A ladder of bounds on the lowest ¹A₁, ³T₂ and ¹T₂ levels of two electrons on five charges 3/2 (centred tetrahedron, R = 1.5 bohr)

Two electrons move in the continuum around fixed point charges: X(2), X(3), X(4) and X(5) form a regular tetrahedron, at a distance R from X(1) at its centre, where R = 1.5. In atomic units Ĥ = h₁ + h₂ + 1/r₁₂, with h = −∇²/2 − (3/2)/r_X(1) − (3/2)/r_X(2) − (3/2)/r_X(3) − (3/2)/r_X(4) − (3/2)/r_X(5). Energies omit the Coulomb energy among the centres, 4·(9/4)/1.5 + 6·(9/4)/2.4495 ≈ 11.511. The point group is Td, with X(1) at (0, 0, 0) and X(2) at (0.87, 0.87, 0.87) and the others placed by symmetry. In each of the sectors ¹A₁ (totally symmetric), ³T₂ (transforming like z) and ¹T₂, the levels are E₀ ≤ E₁ ≤ …, with each multiplet counted once. Enclose E₀.

Bounds are rounded outwards (lower ones and ρ down, upper ones up). Percentage gaps come from the printed numbers.

The simplest bound unites the centres. With the hydrogen-like g_A = −∇²/2 − 7.5/r_A, h = (1/5)g_X(1) + (1/5)g_X(2) + (1/5)g_X(3) + (1/5)g_X(4) + (1/5)g_X(5), so dropping the repulsion and filling each g's shells gives at least −56.25 for singlets (1s²) and −35.15625 for triplets (1s 2s). The states of h below −1.37 are counted by the eigenvalues above 1 of its Birman–Schwinger kernel. Expanding that in 1425 Sturmians, with a bound on the rest, shows that eigenvalue number 27 is at most 0.959, so there are only 26: 4×a₁ + 5×t₂ + 2×e + t₁. Gaussian orbitals |i⟩ approximate those, and 2×t₂ + a₁ + e more allow for correlation. Bounds on their residuals prove h ≥ Σ eᵢ|i⟩⟨i| − 1.37(1 − P), where P projects on all 35. These are the main ones used below, with their radius about the centre of charge, their mean inverse distance from each kind of centre (which shows where they sit) and their e:

orbital | √⟨r²⟩ | ⟨1/r_X(1)⟩ | ⟨1/r_X(2)⟩ | e
1a₁ | 1.02 | 1.58 | 0.69 | −5.114
1t₂ | 1.58 | 0.74 | 0.75 | −3.855
2a₁ | 1.76 | 1.11 | 0.67 | −3.210
2t₂ | 1.90 | 0.64 | 0.57 | −2.648
3a₁ | 2.6 | 0.46 | 0.50 | −2.010
3t₂ | 2.8 | 0.50 | 0.42 | −2.005

¹A₁ has 5·6/2 (a₁⊗a₁) + 7·8/2 (t₂⊗t₂) + 3·4/2 (e⊗e) + 1·2/2 (t₁⊗t₁) = 50 configurations. ³T₂ has 5·7 (a₁⊗t₂) + 7·6/2 (t₂⊗t₂) + 7·3 (t₂⊗e) + 7·1 (t₂⊗t₁) + 3·1 (e⊗t₁) = 87 configurations. ¹T₂ has 5·7 (a₁⊗t₂) + 7·8/2 (t₂⊗t₂) + 7·3 (t₂⊗e) + 7·1 (t₂⊗t₁) + 3·1 (e⊗t₁) + 1·2/2 (t₁⊗t₁) = 95 configurations. Without repulsion a configuration has its bare energy, the sum of its e. A state with an electron outside P is only known to lie above −5.114 − 1.37 = −6.484, a ceiling on every bound from these orbitals. Bazley's projection restores part of the repulsion: by Cauchy–Schwarz, 1/r₁₂ is at least the operator that is (Q r₁₂ Q)⁻¹ on a set Q of configurations and 0 elsewhere, so that replacement lowers every level.

Alone in Q, a configuration is lifted by 1/⟨r₁₂⟩, which is less than its true ⟨1/r₁₂⟩, while the others stay at their bare energies. The lowest few are:

sector | configuration | bare | ⟨r₁₂⟩ | bare + 1/⟨r₁₂⟩ | ⟨1/r₁₂⟩
¹A₁ | (1a₁)² | −5.114 − 5.114 = −10.228 | 1.305 | −9.46 | 1.01
¹A₁ | 1a₁ 2a₁ | −5.114 − 3.210 = −8.324 | 1.793 | −7.77 | 0.877
¹A₁ | (1t₂)² | −3.855 − 3.855 = −7.710 | 1.676 | −7.11 | 0.910
¹A₁ | 1a₁ 3a₁ | −5.114 − 2.010 = −7.124 | 2.636 | −6.74 | 0.459
³T₂ | 1a₁ 1t₂ | −5.114 − 3.855 = −8.969 | 1.933 | −8.45 | 0.589
³T₂ | 1a₁ 2t₂ | −5.114 − 2.648 = −7.762 | 2.043 | −7.27 | 0.564
³T₂ | 1a₁ 3t₂ | −5.114 − 2.005 = −7.119 | 2.815 | −6.76 | 0.429
³T₂ | 1t₂ 2a₁ | −3.855 − 3.210 = −7.065 | 2.401 | −6.65 | 0.500
¹T₂ | 1a₁ 1t₂ | −5.114 − 3.855 = −8.969 | 1.578 | −8.34 | 0.808
¹T₂ | 1a₁ 2t₂ | −5.114 − 2.648 = −7.762 | 1.977 | −7.26 | 0.643
¹T₂ | (1t₂)² | −3.855 − 3.855 = −7.710 | 1.885 | −7.18 | 0.756
¹T₂ | 1a₁ 3t₂ | −5.114 − 2.005 = −7.119 | 2.787 | −6.76 | 0.490

With Q made of all configurations of the lowest orbitals (33 s in all), each sector's first two levels are bounded as follows:

orbitals | size of Q in ¹A₁ | E₀ ≥ | E₁ ≥ | size of Q in ³T₂ | E₀ ≥ | E₁ ≥ | size of Q in ¹T₂ | E₀ ≥ | E₁ ≥
1 | 1 | −9.462 | −8.324 | 0 | −8.969 | −7.762 | 0 | −8.969 | −7.762
4 | 2 | −9.437 | −8.324 | 1 | −8.452 | −7.762 | 2 | −8.321 | −7.762
5 | 4 | −9.394 | −7.675 | 2 | −8.438 | −7.762 | 3 | −8.321 | −7.762
8 | 6 | −9.390 | −7.675 | 5 | −8.432 | −7.269 | 7 | −8.313 | −7.269
11 | 10 | −9.389 | −7.671 | 9 | −8.430 | −7.266 | 11 | −8.308 | −7.266
18 | 18 | −9.378 | −7.644 | 22 | −8.419 | −7.259 | 26 | −8.289 | −7.259
26 | 29 | −9.376 | −7.643 | 47 | −8.418 | −7.248 | 53 | −8.286 | −7.249
30 | 40 | −9.360 | −7.616 | 65 | −8.410 | −7.244 | 72 | −8.269 | −7.245
35 | 50 | −9.357 | −7.614 | 87 | −8.407 | −7.236 | 95 | −8.264 | −7.237

For a normalized ψ of K symmetrized correlated Gaussians, λ = ⟨Ĥ⟩ is an upper bound and r = (Ĥ − λ)ψ is the residual. If λ < ρ ≤ E₁, then (Ĥ − E₀)(Ĥ − ρ) ≥ 0, which gives Temple's E₀ ≥ λ − ‖r‖²/(ρ − λ). Even with half its kinetic energy, h is certified to stay above −6.7. So with T the electrons' kinetic energy and any s > 0, Ĥ + c ≥ (T + s)/2 for c = 13.4 + s/2. Dividing the product by Ĥ + c discounts the residual's short wavelengths, and gives the weighted bound E₀ ≥ λ − μ(ρ + c)/(ρ − λ) for a certified μ ≥ 2⟨r|(T + s)⁻¹|r⟩. Both norms are rounded up far enough to cover the rounding of λ.

¹A₁ has ρ = −7.614, s = 2 and c = 14.4:

K | λ | ‖r‖² | μ | Temple's bound | weighted bound | seconds
1 | −9.062 | 4.00 | 0.437 | −11.83 | −11.110 | 0.2
2 | −9.212 | 3.66 | 0.199 | −11.51 | −10.058 | 0.5
4 | −9.288 | 2.63 | 0.0597 | −10.86 | −9.531 | 1.1
8 | −9.3055 | 1.61 | 0.0189 | −10.258 | −9.3814 | 2.5
16 | −9.3129 | 0.943 | 0.00386 | −9.868 | −9.3284 | 7.2
32 | −9.31423 | 0.404 | 0.000466 | −9.552 | −9.31609 | 21
64 | −9.314396 | 0.134 | 3.68×10⁻⁵ | −9.3933 | −9.314543 | 80

In the last row ρ − λ = 1.700396, so the weighted bound subtracts 3.68×10⁻⁵·6.786/1.700396 ≤ 0.000147.

³T₂ has ρ = −7.236, s = 2 and c = 14.4:

K | λ | ‖r‖² | μ | Temple's bound | weighted bound | seconds
2 | −8.256 | 3.61 | 0.254 | −11.80 | −10.040 | 0.2
4 | −8.358 | 2.73 | 0.0801 | −10.80 | −8.870 | 0.5
8 | −8.387 | 1.68 | 0.0211 | −9.85 | −8.519 | 1.2
16 | −8.3947 | 1.06 | 0.00565 | −9.310 | −8.4297 | 3.0
32 | −8.39677 | 0.413 | 0.000856 | −8.753 | −8.40206 | 9.6
64 | −8.397081 | 0.179 | 0.000130 | −8.552 | −8.397884 | 29
128 | −8.397122 | 0.0885 | 1.77×10⁻⁵ | −8.4734 | −8.397232 | 110

In the last row ρ − λ = 1.161122, so the weighted bound subtracts 1.77×10⁻⁵·7.164/1.161122 ≤ 0.000110.

¹T₂ has ρ = −7.237, s = 2 and c = 14.4:

K | λ | ‖r‖² | μ | Temple's bound | weighted bound | seconds
2 | −8.060 | 3.99 | 0.314 | −12.91 | −10.793 | 0.2
4 | −8.179 | 3.14 | 0.113 | −11.52 | −9.039 | 0.4
8 | −8.216 | 2.44 | 0.0449 | −10.71 | −8.545 | 1.0
16 | −8.2323 | 1.27 | 0.0104 | −9.51 | −8.3072 | 2.4
32 | −8.2362 | 0.663 | 0.00159 | −8.900 | −8.2476 | 7.8
64 | −8.23677 | 0.256 | 0.000222 | −8.493 | −8.23837 | 27
128 | −8.236847 | 0.119 | 2.92×10⁻⁵ | −8.356 | −8.237057 | 100

In the last row ρ − λ = 0.999847, so the weighted bound subtracts 2.92×10⁻⁵·7.163/0.999847 ≤ 0.000210.

Here are the lower bounds together. In brackets is each one's gap to the best upper bound, relative to the ionization energy (the ion's ground energy, from a separate trial function, less this level's upper bound: −5.113 + 9.314 = 4.201 for ¹A₁, −5.113 + 8.397 = 3.284 for ³T₂, −5.113 + 8.236 = 3.123 for ¹T₂).

method | ¹A₁ | ³T₂ | ¹T₂
united centres | −56.25 (1117%) | −35.157 (815%) | −56.25 (1537%)
bare | −10.228 (22%) | −8.969 (17%) | −8.969 (23%)
Bazley, one configuration | −9.462 (3.5%) | −8.452 (1.7%) | −8.336 (3.2%)
Bazley, 35 orbitals | −9.357 (1.0%) | −8.407 (0.30%) | −8.264 (0.87%)
Temple | −9.3933 (1.9%) | −8.4734 (2.3%) | −8.356 (3.8%)
weighted | −9.314543 (0.0035%) | −8.397232 (0.0033%) | −8.237057 (0.0067%)
E₀ ∈ | [−9.314543, −9.314396] | [−8.397232, −8.397122] | [−8.237057, −8.236847]

³T₂ − ¹A₁ is in [0.917164, 0.917421], and the first row whose bound on ³T₂ proves that order is "bare". ¹T₂ − ¹A₁ is in [1.077339, 1.077696], and the first row whose bound on ¹T₂ proves that order is "bare". Adding at least 11.511 for the centres puts ¹A₁ above 2.196, at least 4.446 above separated centres with one 1s electron on a charge 3/2 and one 1s electron on another charge 3/2 (−9/8 − 9/8 = −2.25). Adding at least 11.511 for the centres puts ³T₂ above 3.113, at least 5.363 above separated centres with one 1s electron on a charge 3/2 and one 1s electron on another charge 3/2. The lowest triplet is ³T₂, as the same methods give ³A₁ ≥ −7.774, ³T₁ ≥ −7.240, ³E ≥ −7.014 and at least −6.484 in every other sector. The last trial functions have these means, which are not bounds (Σ runs over the electrons, and equivalent centres are averaged):

state | kinetic energy | r₁₂ | 1/r₁₂ | Σ1/r_X(1) | Σ1/r_X(2)
¹A₁ | 2.336 | 1.54 | 0.820 | 2.787 | 1.382
³T₂ | 2.928 | 2.05 | 0.551 | 2.208 | 1.427
¹T₂ | 3.007 | 1.83 | 0.663 | 2.249 | 1.422